Heat-bath dynamics of sequences of 5 letters with forbidden neighbours

Each site of an infinite chain holds one of a, b, c, d, e. There may be no string ae, bb, cc, dd, ea or ee. All allowed configurations have equal weight. At rate 1 each site is redrawn given all the others. Bound the generator's gap Δ in equilibrium.

All bounds are rounded outwards (lower ones down, upper ones up). The percentage width comes from the printed bounds, as does the percentage after “at least”, which is rounded down.

Minus the generator is H = Σhᵢ, with projectors hᵢ = 1 − (conditional average over site i). In each context, with a dot for that site, the odds of a:b:c:d:e are
1:1:1:1:0 in a·a
1:0:1:1:0 in a·b b·a
1:1:0:1:0 in a·c c·a
1:1:1:0:0 in a·d d·a
0:1:1:1:0 in a·e e·a e·e
1:0:1:1:1 in b·b
1:0:0:1:1 in b·c c·b
1:0:1:0:1 in b·d d·b
0:0:1:1:0 in b·e e·b
1:1:0:1:1 in c·c
1:1:0:0:1 in c·d d·c
0:1:0:1:0 in c·e e·c
1:1:1:0:1 in d·d
0:1:1:0:0 in d·e e·d
The moves connect all fillings of 2 or more sites, so only constants are invariant.

Path coupling gives Δ ≥ κ if a one-site difference between two copies always heals faster, by κ, than it spreads. The same update rule extends to forbidden configurations, so the copies may pass through those. The difference heals at rate 1, and spreads at the total variation by which it shifts a neighbour's law. When the site beyond is a, b, c, d, e, that is:
difference | either side | worst total
a/b | 1/4, 1/4, 1/3, 1/3, 1/3 | 2/3
a/c | 1/4, 1/3, 1/4, 1/3, 1/3 | 2/3
a/d | 1/4, 1/3, 1/3, 1/4, 1/3 | 2/3
a/e | 1/4, 1/3, 1/3, 1/3, 0 | 2/3
b/c | 1/3, 1/4, 1/4, 1/3, 1/2 | 1
b/d | 1/3, 1/4, 1/3, 1/4, 1/2 | 1
b/e | 1/3, 1/2, 2/3, 2/3, 1/3 | 4/3
c/d | 1/3, 1/3, 1/4, 1/4, 1/2 | 1
c/e | 1/3, 2/3, 1/2, 2/3, 1/3 | 4/3
d/e | 1/3, 2/3, 2/3, 1/2, 1/3 | 4/3
So κ = 1 − 4/3 = −1/3, which fails.

On 2 free sites (in parentheses) between fixed ones, the slowest blocks of H are
b(11 fillings, from aa)b (and 2 more with this spectrum): characteristic polynomial x(3x − 2)(3x − 4)(x − 2)⁴(9x² − 15x + 5)(9x² − 21x + 11), eigenvalues 0, (5 − √5)/6, 2/3, (7 − √5)/6, (5 + √5)/6, …
b(12 fillings, from aa)c (and 5 more with this spectrum): characteristic polynomial x(2x − 1)(2x − 3)(x − 2)⁵(36x² − 69x + 32)(36x² − 75x + 38), eigenvalues 0, 1/2, (23 − √17)/24, (25 − √17)/24, (23 + √17)/24, …
e(bc,bd,cb,cd,db,dc)e: [[2,−1,0,0,0,−1], [−1,2,0,−1,0,0], [0,0,2,−1,−1,0], [0,−1,−1,2,0,0], [0,0,−1,0,2,−1], [−1,0,0,0,−1,2]]/2, eigenvalues 0, 1/2 (×2), 3/2 (×2), 2

The transfer matrix on a, b, c, d, e is [[1,1,1,1,0], [1,0,1,1,1], [1,1,0,1,1], [1,1,1,0,1], [0,1,1,1,0]]. From (x + 1)²(x³ − 3x² − 4x + 3) = 0 its top eigenvalue is 3.838, with eigenvector (1, 0.9462, 0.9462, 0.9462, 0.7395). Unrounded, these give P(a) = 0.2363, P(b) = 0.2115, P(c) = 0.2115, P(d) = 0.2115, P(e) = 0.1292.

Upper bounds. A test function Σₓe^(ikx)uₓ gives Δ ≤ f/S, its Dirichlet form over its variance, per site. Below, [w] is 1 where the string w occurs and 0 elsewhere. For u = [e] at k = π, f sums probability × rate × |change|² over one direction of each move that contributes: b(e→a)b 0.014355 × 1/4 × 1; b(e→a)c 0.014355 × 1/3 × 1; b(e→a)d 0.014355 × 1/3 × 1; b(e→c)b 0.014355 × 1/4 × 1; b(e→c)d 0.014355 × 1/3 × 1; b(e→d)b 0.014355 × 1/4 × 1; b(e→d)c 0.014355 × 1/3 × 1; c(e→a)b 0.014355 × 1/3 × 1; c(e→a)c 0.014355 × 1/4 × 1; c(e→a)d 0.014355 × 1/3 × 1; c(e→b)c 0.014355 × 1/4 × 1; c(e→b)d 0.014355 × 1/3 × 1; c(e→d)b 0.014355 × 1/3 × 1; c(e→d)c 0.014355 × 1/4 × 1; d(e→a)b 0.014355 × 1/3 × 1; d(e→a)c 0.014355 × 1/3 × 1; d(e→a)d 0.014355 × 1/4 × 1; d(e→b)c 0.014355 × 1/3 × 1; d(e→b)d 0.014355 × 1/4 × 1; d(e→c)b 0.014355 × 1/3 × 1; d(e→c)d 0.014355 × 1/4 × 1. S is the Fourier sum of the covariances at all distances, and both come from unrounded values. The best few distinct bounds from each length of string, with k the best multiple of π/2 or π/3 for each u:
u | mean | covariance at distance 0, 1, … | k | S | f | Δ ≤
[b] | 0.212 | 0.167, −0.0447, 0.0127 | π | 0.2918 | 0.1373 | 0.471
[e] | 0.129 | 0.113, −0.0167, 0.00961 | π | 0.1747 | 0.08972 | 0.514
[b] − [c] | 0 | 0.423, −0.110, 0.0287 | π | 0.721 | 0.354 | 0.491
[b] − [e] | 0.0823 | 0.334, −0.0929, 0.0321 | π | 0.6156 | 0.2605 | 0.424
[bc] | 0.0551 | 0.0521, −0.00304, 0.000704 | π | 0.0598 | 0.0721 | 1.21
[be] | 0.0431 | 0.0412, −0.00185, 0.00107 | π | 0.0481 | 0.0549 | 1.15
Optimizing u on 2, 3, 4 sites (14, 54, 207 parameters, 0.2 s) gives Δ ≤ 0.334, 0.320, 0.320 at k = π.

Lower bounds. Let εₘ be the least nonzero level of m consecutive terms with the worst fixed boundary. Terms more than 1 apart commute, so their products are ≥ 0, and ‖h‖ ≤ 1. Squaring the block and adding its translates, as Knabe did, then gives Δ ≥ (mεₘ − 1)/(m − 1). Gosset and Mozgunov's weights j(m + 1 − j) on the terms give (25/21)(ε₄ − 1/5) at m = 4. More flexibly, a semidefinite program makes Σᵢⱼhᵢhⱼ/(m − |i − j|) − γΣhᵢ/m + Y⊗1 − 1⊗Y ≥ 0 on the block, where Y acts on the excited states of m − 1 terms, within each class of strings that they connect. Over all translates Y cancels and only distant products are missing, so H² ≥ γH and Δ ≥ γ.
m | largest matrix | εₘ ≥ | that boundary | Knabe | Gosset–Mozgunov | unknowns in Y | γ | seconds
2 | 13 | 0.4606 | b…b | none | none | 75 | 0.0629 | 0.1
3 | 52 | 0.4272 | b…c | 0.1408 | 0.176 | 1464 | 0.297 | 2
4 | 196 | 0.3902 | b…b | 0.186 | 0.226 | – | not run | 0.3

What mattered at m = 3. Each version of that inequality is limited by a worst block state (uncertified), whose products at distance 0, 1, … add up to about the best γ, in units of its energy. With Y = 0 it has 23.5, 53.0, 23.5% of its energy on successive terms (averaged over degenerate states), whereas Y forces equal shares.
version | % of its energy in the leading contexts | products by distance | γ
Y = 0 | b·c: 9, b·d: 9, c·b: 9, c·d: 9, the rest: 65 (100% in all before rounding) | 1.000, −0.868, 0.048 | 0.179
no products beyond distance 1 | b·c: 8, b·d: 8, c·b: 8, c·d: 8, the rest: 67 (100% in all before rounding) | 1.000, −0.868 | 0.131
full | b·b: 9, c·c: 9, d·d: 9, b·c: 8, the rest: 65 | 1.000, −0.734, 0.032 | 0.297

So 0.297 ≤ Δ ≤ 0.320, a width of 7.2% of the upper bound. The level ε₄ exceeds Δ by at least 21%.